3-state Potts model on the diamond lattice, with J₁, J₂, J₃, J₄ and J₅

The infinite diamond lattice has sites (0,0,0), (1,1,1), repeated with periods (2,2,0), (2,0,2) and (0,2,2), with metric R² = x² + y² + z². Each site has one of 3 colours s, and H = Σ J δ(sᵢ, sⱼ), counting each pair once, with couplings labelled by symmetry class.

class | R² | example | pairs per site
1 | 3 | (0,0,0) to (1,1,1) | 2
2 | 8 | (0,0,0) to (2,2,0) | 6
3 | 11 | (0,0,0) to (−3,1,1) | 6
4 | 16 | (0,0,0) to (4,0,0) | 3
5 | 19 | (0,0,0) to (3,3,1) | 6

Bound the ground-state energy per site, E₀, for (J₁, J₂, J₃, J₄, J₅) = (−8, −7, 9, 8, 4), (6, 1, 1, 1, −1) and (−8, 1, 4, 2, 3).

With spatial averages P = ⟨δ(sᵢ, sⱼ)⟩, the energy per site is E = 2J₁P₁ + 6J₂P₂ + 6J₃P₃ + 3J₄P₄ + 6J₅P₅. An inequality that holds in every state of a small cluster can be averaged over all the cluster's symmetry images. That makes it a linear constraint on these moments in any configuration, periodic or not. Below, a, b, c, … are the values on a cluster's sites, in order, and brackets give the classes of their pairs. Each step adds a constraint that the last optimum violates, and minimizes E again. The steps were picked from a wider search, with the final certificate known.

For (−8, −7, 9, 8, 4), E = −16P₁ − 42P₂ + 54P₃ + 24P₄ + 24P₅. Term by term, E ≥ −58 at the moments (P₁, P₂, P₃, P₄, P₅) = (1, 1, 0, 0, 0).
On the right triangle a (0,0,0), b (4,0,0), c (2,2,0) [ac, bc in class 2; ab in 4], weights 1, 1, −1 give ⟨Σ N²⟩ = 3 − 4P₂ + 2P₄ ≥ 1, or L₁ = 1 − 2P₂ + P₄ ≥ 0. Here N is the total weight of the sites of one colour, and 3 integers with a given sum have the least Σ N² when as equal as possible. It was −1 at the last optimum; now linear programming gives E ≥ −37 at (1, 1/2, 0, 0, 0).
On the right triangle a (0,0,0), b (−2,2,0), c (1,1,1) [ac in 1; ab in 2; bc in 3], weights −1, 1, 1 give ⟨Σ N²⟩ = 3 − 2P₁ − 2P₂ + 2P₃ ≥ 1, or L₂ = 1 − P₁ − P₂ + P₃ ≥ 0. It was −1/2; now E ≥ −29 at (1/2, 1/2, 0, 0, 0).
On the tetrahedron a (1,3,−1), b (0,0,0), c (4,0,0), d (2,2,0) [ad in 1; bd, cd in 2; ab in 3; bc in 4; ac in 5], weights 1, 1, 1, −1 give ⟨Σ N²⟩ = 4 − 2P₁ − 4P₂ + 2P₃ + 2P₄ + 2P₅ ≥ 1+1, or L₃ = 1 − P₁ − 2P₂ + P₃ + P₄ + P₅ ≥ 0. It was −1/2; now E ≥ −21 at (0, 1/2, 0, 0, 0).
On the tetrahedron a (0,0,0), b (4,0,0), c (1,−3,1), d (1,1,1) [ad in 1; ac, bd in 3; ab, cd in 4; bc in 5], unit weights give ⟨Σ N²⟩ = 4 + 2P₁ + 4P₃ + 4P₄ + 2P₅ ≥ 4+1+1, or L₄ = −1 + P₁ + 2P₃ + 2P₄ + P₅ ≥ 0. It was −1; now E ≥ −39/2 at (0, 3/4, 0, 1/2, 0).
The certificate is E + 39/2 = (7/2)L₁ + (35/2)L₃ + (3/2)L₄ + (67/2)P₃ + 5P₅, in which no term is negative. From above, a search of periodic cells suggests colour 1 where x + y − z ≡ 0 mod 8; colour 2 for 4; otherwise colour 3 (4-site cell). Per cell 0 of 8, 18 of 24, 0 of 24, 6 of 12 and 0 of 24 pairs are alike, which matches the optimum, so E₀ = −39/2.
Relative to the ordering energy (a uniformly random configuration’s energy minus this one’s), 44/3 + 39/2 = 205/6, the gap went 113%, 51%, 28%, 4.4%, 0, and dropping one constraint reopens it to 17% (L₃) or 4.4% (L₄). Dropping just L₁ costs nothing. For general couplings the multipliers are (4J₁ − 9J₂ − 3J₄)/2 on L₁, (3J₂ + 3J₄ − 4J₁)/2 on L₃, (3J₂ + 3J₄)/2 on L₄, (4J₁ − 9J₂ + 12J₃ − 9J₄)/2 on P₃ and 2J₁ − 3J₂ − 3J₄ + 6J₅ on P₅. Varying J₅ alone, the proof holds for J₅ ≥ 19/6.

For (6, 1, 1, 1, −1), E = 12P₁ + 6P₂ + 6P₃ + 3P₄ − 6P₅. With L₁ to L₄, E ≥ −6 at (0, 0, 0, 0, 1).
On (2,−2,0), (0,0,0), (3,1,3) [ab in 2; ac, bc in 5], weights 1, 1, −1 give ⟨Σ N²⟩ = 3 + 2P₂ − 4P₅ ≥ 1, or L₅ = 1 + P₂ − 2P₅ ≥ 0. It was −1; now E ≥ −9/4 at (0, 0, 0, 1/4, 1/2).
On a (1,−1,−1), b (0,0,0), c (4,0,0), d (1,1,1) [ab, bd in 1; ad in 2; ac, cd in 3; bc in 4], unit weights give ⟨Σ N²⟩ = 4 + 4P₁ + 2P₂ + 4P₃ + 2P₄ ≥ 4+1+1, or L₆ = −1 + 2P₁ + P₂ + 2P₃ + P₄ ≥ 0. It was −3/4; now E ≥ 0 at (0, 0, 0, 1, 1/2).
On a (1,−1,−1), b (3,1,−1), c (2,−2,0), d (0,0,0), e (4,0,0), f (2,2,0), g (3,−1,1), k (1,1,1) [ac, ad, be, bf, cg, dk, eg, fk in 1; ab, ag, ak, bg, bk, cd, ce, df, ef, gk in 2; ae, af, bc, bd, ck, dg, ek, fg in 3; cf, de in 4], unit weights give ⟨Σ N²⟩ = 8 + 16P₁ + 20P₂ + 16P₃ + 4P₄ ≥ 9+9+4, or L₇ = −7 + 8P₁ + 10P₂ + 8P₃ + 2P₄ ≥ 0. It was −5, but (0, 1/2, 1/4, 0, 3/4) still reaches 0.
On (0,0,0), (1,1,1), (3,3,1) [ab in 1; bc in 2; ac in 5], weights 1, 1, −1 give ⟨Σ N²⟩ = 3 + 2P₁ − 2P₂ − 2P₅ ≥ 1, or L₈ = 1 + P₁ − P₂ − P₅ ≥ 0. It was −1/4; now E ≥ 3/4 at (0, 1/3, 11/24, 0, 2/3).
On a (2,−2,0), b (0,0,0), c (4,0,0), d (2,2,0), e (3,−1,1), f (1,1,1), g (1,−1,3), k (3,1,3) [ae, bf, ce, df in 1; ab, ac, bd, cd, ef, eg, ek, fg, fk, gk in 2; af, ag, be, bg, cf, ck, de, dk in 3; ad, bc in 4; ak, bk, cg, dg in 5], weights 1, 1, 1, 1, 1, 1, −1, −1 give ⟨Σ N²⟩ = 8 + 8P₁ + 4P₂ + 4P₄ − 8P₅ ≥ 4+1+1, or L₉ = 1 + 4P₁ + 2P₂ + 2P₄ − 4P₅ ≥ 0. It was −1; now E ≥ 3/2 at (0, 1/3, 1/3, 1/2, 2/3).
The certificate is E − 3/2 = (3/4)L₇ + 3L₈ + (3/4)L₉. Take colour 1 where x + y − z ≡ 0, 5 mod 6; colour 2 for 3, 4; otherwise colour 3 (6-site cell). Per cell 0 of 12, 18 of 36, 9 of 36, 0 of 18 and 18 of 36 pairs are alike, and the moments are (0, 1/2, 1/4, 0, 1/2), so E₀ = 3/2.
Relative to the ordering energy, 7 − 3/2 = 11/2, the gap went 136%, 68%, 27%, 27%, 14%, 0, and dropping one constraint reopens it to 27% (L₇), 22% (L₈) or 14% (L₉). The simpler choice of colour 1 where x + y − z ≡ 0 mod 8; colour 2 for 4; otherwise colour 3 (4-site cell) has moments (0, 3/4, 0, 1/2, 0), so the certificate's nonzero terms are L₇ = 3/2, L₈ = 1/4 and L₉ = 7/2, and it lies (3/4)·(3/2) + 3·(1/4) + (3/4)·(7/2) = 9/2 above the lower bound.

For (−8, 1, 4, 2, 3), E = −16P₁ + 6P₂ + 24P₃ + 6P₄ + 18P₅. With L₁ to L₉, E ≥ −16 at (1, 0, 0, 0, 0).
On (0,0,0), (2,2,0), (1,1,1) [ac, bc in 1; ab in 2], weights 1, 1, −1 give ⟨Σ N²⟩ = 3 − 4P₁ + 2P₂ ≥ 1, or L₁₀ = 1 − 2P₁ + P₂ ≥ 0. It was −1; now E ≥ −82/11 at (7/11, 3/11, 0, 2/11, 0).
On a (1,−1,−1), b (−1,1,−1), c (0,0,0), d (2,2,0), e (−1,−1,1), f (2,0,2), g (0,2,2) [ac, bc, ce in 1; ab, ae, be, cd, cf, cg, df, dg, fg in 2; ad, af, bd, bg, ef, eg in 3; ag, bf, de in 5], weights 1, 1, −1, 1, 1, 1, 1 give ⟨Σ N²⟩ = 7 − 6P₁ + 6P₂ + 12P₃ + 6P₅ ≥ 4+4+1, or L₁₁ = −1 − 3P₁ + 3P₂ + 6P₃ + 3P₅ ≥ 0. It was −23/11; now E ≥ −2/3 at (2/3, 1/3, 1/3, 0, 0).
On a (2,0,−2), b (1,3,−1), c (0,0,0), d (4,0,0), e (2,2,0), f (3,3,1), g (2,0,2) [be, ef in 1; ac, ad, ae, bf, ce, cg, de, dg, eg in 2; ab, bc, df, fg in 3; ag, cd in 4; af, bd, bg, cf in 5], weights 1, 1, 1, 1, −1, 1, 1 give ⟨Σ N²⟩ = 7 − 4P₁ + 2P₂ + 8P₃ + 4P₄ + 8P₅ ≥ 4+4+1, or L₁₂ = −1 − 2P₁ + P₂ + 4P₃ + 2P₄ + 4P₅ ≥ 0. It was −2/3; now E ≥ 16/27 at (20/27, 13/27, 8/27, 11/27, 0).
On a (1,−1,−1), b (−1,1,−1), c (0,0,0), d (2,2,0), e (−1,−1,1), f (1,1,1), g (2,0,2), k (0,2,2) [ac, bc, ce, cf, df, fg, fk in 1; ab, ae, af, be, bf, cd, cg, ck, dg, dk, ef, gk in 2; ad, ag, bd, bk, eg, ek in 3; ak, bg, de in 5], weights 1, 1, −1, 1, 1, −1, 1, 1 give ⟨Σ N²⟩ = 8 − 10P₁ + 12P₃ + 6P₅ ≥ 4+1+1, or L₁₃ = 1 − 5P₁ + 6P₃ + 3P₅ ≥ 0. It was −25/27; now E ≥ 7/4 at (5/8, 1/4, 5/24, 0, 7/24).
On a (1,−1,−1), b (−1,1,−1), c (0,0,0), d (2,2,0), e (−1,−1,1), f (1,1,1), g (2,0,2), k (0,2,2), with [ab] for δ(a, b), add these lines, whose means follow the arrows:
  −([ac] + [bc] + [ce] + [df] + [fg] + [fk]) − 2[cf] → −8P₁
  [ab] + [ae] + [be] + [dg] + [dk] + [gk] → 6P₂
  [ad] + [ag] + [bd] + [bk] + [eg] + [ek] → 6P₃
  [ak] + [bg] + [de] → 3P₅
Over 3⁸ states the least sum is −1, so L₁₄ = 1 − 8P₁ + 6P₂ + 6P₃ + 3P₅ ≥ 0. It was −3/8; now E ≥ 13/7 at (4/7, 2/7, 13/84, 0, 13/42).
The certificate is E − 13/7 = (3/7)L₁₁ + 3L₁₂ + (9/7)L₁₃ + (2/7)L₁₄. Take colour 1 at (2,0,−2), (3,1,−1), (0,0,0), (2,2,0), (−1,−1,1), (1,1,1), (0,−2,2), (1,3,3); colour 2 at (0,2,−2), (2,6,0), (3,3,1), (1,5,1), (2,0,2), (1,−1,3), (3,1,3), (0,0,4); otherwise colour 3, with periods (4,0,4), (0,4,4), (4,4,−4) (24-site cell). Per cell 27 of 48, 42 of 144, 27 of 144, 0 of 72 and 45 of 144 pairs are alike, and the moments are (9/16, 7/24, 3/16, 0, 5/16), so 13/7 ≤ E₀ ≤ 23/8. The gap, (3/7)·(1/4) + 3·(1/6) + (9/7)·(1/4) + (2/7)·(5/16) = 57/56, comes from L₁₁ = 1/4, L₁₂ = 1/6, L₁₃ = 1/4 and L₁₄ = 5/16. The search did not close it.
Relative to the ordering energy, 38/3 − 23/8 = 235/24, the gap went 193%, 105%, 36%, 23%, 11%, 10%, and dropping one constraint widens it to 13% (L₁₁), 29% (L₁₂), 22% (L₁₃) or 11% (L₁₄). The simpler choice of colour 1 where 3x + 3y − z ≡ 0, 1, 8, 9 mod 24; colour 2 for 16, 17, 20, 21; otherwise colour 3 (12-site cell) has moments (5/8, 1/3, 11/72, 1/18, 29/72), so the certificate's nonzero terms are L₁₁ = 1/4, L₁₂ = 5/12 and L₁₄ = 1/8, and it lies (3/7)·(1/4) + 3·(5/12) + (2/7)·(1/8) = 39/28 above the lower bound.

The searches whose results were kept took 3 s.